When does the tail (r − 1)²/r⁸ outside a hard core first bind in the d wave? Pointwise and averaged bounds

Take H = −∇² − g v(r) (ħ = 1, mass ½) in the continuum in three dimensions, with v(r) = (r − 1)²/r⁸ outside a hard core at r = 1, where the wavefunction vanishes. Bound states with ℓ = 2 appear at g = g₁, g₂, …. Write the radial function at zero energy as f/r³, and bound g₁ by iterating from f₀ = 1 − 1/r. Compare the start 1 − 1/r², and the case of ℓ = 3.

Bounds are rounded outwards (lower ones down, upper ones up), and Temple's parameter ρ is rounded down. Errors and gaps come from the printed numbers.

Let h = Gf be the bounded solution of −h″ + 4h′/r = v f with h(1) = 0. G has a positive kernel and eigenvalues 1/gⱼ, so g₁ lies between the extremes of f/Gf for any positive f (Collatz–Wielandt). Put fₙ₊₁ = Gfₙ.

v f₀ = 1/r⁶ − 3/r⁷ + 3/r⁸ − 1/r⁹
f₁ = 23/17325 − 1/(36r⁴) + 3/(50r⁵) − 1/(22r⁶) + 1/(84r⁷)
f₀/f₁ has an interior minimum just above 563 at r ≈ 2.6, and has its maximum, from the slopes, 1/(1/1980) = 1980 at r = 1. Then f₂, f₃ and f₄ are found in the same way, but not written out.

G is symmetric, so aᵢ₊ⱼ = ∫₁^∞ v fᵢ fⱼ dr/r⁴ depends only on i + j, and each aₖ/aₖ₊₁ is a Rayleigh quotient above g₁.
a₀ = 1/9 − 2/5 + 6/11 − 1/3 + 1/13 = 1/6435 ≈ 0.0001554002
a₁ ≈ 2.1162206×10⁻⁷, a₀/a₁ = 179071200/243857 ≈ 734.3287
a₂ ≈ 3.0046670×10⁻¹⁰, a₁/a₂ ≈ 704.3112
a₃ ≈ 4.3141321×10⁻¹³, a₂/a₃ ≈ 696.4708
a₄ ≈ 6.2156809×10⁻¹⁶, a₃/a₄ ≈ 694.0723

Temple's inequality needs a number ρ ≤ g₂. Here Tr G = ∫₁^∞ r v (1 − 1/r⁵) dr/5 = 29/9900 ≈ 0.0029293, so g₁ ≤ a₁/a₂ ≤ 704.4 gives g₂ ≥ 1/(29/9900 − 1/704.4) ≥ 662, which is no use, being below g₁. Likewise Tr G² = 5147/2105853750 ≈ 2.4441×10⁻⁶ gives g₂ ≥ 1527. With ρ = 1527, g₁ ≥ (ρaₖ₊₁ − aₖ)/(ρaₖ₊₂ − aₖ₊₁) if the numerator is positive, and k = 0 gives about 0.000167747/(2.47191×10⁻⁷). The row for fₙ gives the extremes of fₙ₋₁/fₙ, and then Temple's lower and Rayleigh's upper bound from the unrounded moments up to a₂ₙ, each pair with its relative gap.

iterate | least ratio | greatest | gap/g₁ | Temple | Rayleigh | gap/g₁
f₁ | 563 | 1980 | 205% | 678 | 705 | 3.9%
f₂ | 628 | 805 | 26% | 692.07 | 694.1 | 0.29%
f₃ | 663 | 721 | 8.4% | 692.800 | 693.03 | 0.033%
f₄ | 681 | 701.4 | 2.9% | 692.8727 | 692.899 | 0.0038%

A validated node count gives 692.8821 < g₁ < 692.8822, and g₂ ≈ 1989. Measured from the middle of that interval, the last step divided the least ratio's error by 2.5 and Rayleigh's by 8.8. Knowing g₂ ≥ 1989 would raise Temple's bound at f₂ to 692.786, and cut its error from 0.12% to 0.014%.

Starting instead from f₀ = 1 − 1/r²:
v f₀ = 1/r⁶ − 2/r⁷ + 2/r⁹ − 1/r¹⁰
f₁ = 323/163800 − 1/(36r⁴) + 1/(25r⁵) − 1/(42r⁷) + 1/(104r⁸)
f₀/f₁ has an interior minimum just above 493 at r ≈ 3.9, and has its maximum, from the slopes, 2/(1/1170) = 2340 at r = 1. Then f₂ is found in the same way, but not written out.
a₀ = 1/9 − 1/5 − 1/11 + 1/3 − 1/13 − 1/7 + 1/15 = 19/45045 ≈ 0.0004218004
a₁ = 4909/8843094000 ≈ 5.551224×10⁻⁷, a₀/a₁ = 287211600/377993 ≈ 759.8331
a₂ ≈ 7.799924×10⁻¹⁰, a₁/a₂ ≈ 711.7024
So a₁/a₂ gives g₁ ≤ 712, an error of 2.8% instead of 1.7%, and f₁/f₂ lies between 595 and 835, a gap of 35% instead of 26%.

For ℓ = 3, the radial function is f/r⁴, −h″ + 6h′/r = v f with h(1) = 0, and aᵢ₊ⱼ = ∫₁^∞ v fᵢ fⱼ dr/r⁶. From f₀ = 1 − 1/r:
v f₀ = 1/r⁶ − 3/r⁷ + 3/r⁸ − 1/r⁹
f₁ = 69/70070 − 1/(44r⁴) + 1/(20r⁵) − 1/(26r⁶) + 1/(98r⁷)
f₀/f₁ has an interior minimum just above 771 at r ≈ 2.8, and has its maximum, from the slopes, 1/(1/4004) = 4004 at r = 1. Then f₂ is found in the same way, but not written out.
a₀ = 1/11 − 1/3 + 6/13 − 2/7 + 1/15 = 1/15015 ≈ 0.00006660007
a₁ ≈ 5.574347×10⁻⁸, a₀/a₁ = 217273056/181855 ≈ 1194.760
a₂ ≈ 5.028494×10⁻¹¹, a₁/a₂ ≈ 1108.552
a₃ ≈ 4.645154×10⁻¹⁴, a₂/a₃ ≈ 1082.525
a₄ ≈ 4.328197×10⁻¹⁷, a₃/a₄ ≈ 1073.231
Tr G² = 293/264201080 ≈ 1.1090×10⁻⁶ and g₁ ≤ a₁/a₂ ≤ 1109 allow ρ = 1838. Temple's quotient at f₂ is about (3.50930×10⁻¹¹)/(3.31007×10⁻¹⁴), so the moments give 1060.1 ≤ g₁ ≤ 1073.3, while f₁/f₂ lies between 892 and 1353. These gaps are 1.2% and 43% of the node count's g₁ ≈ 1067.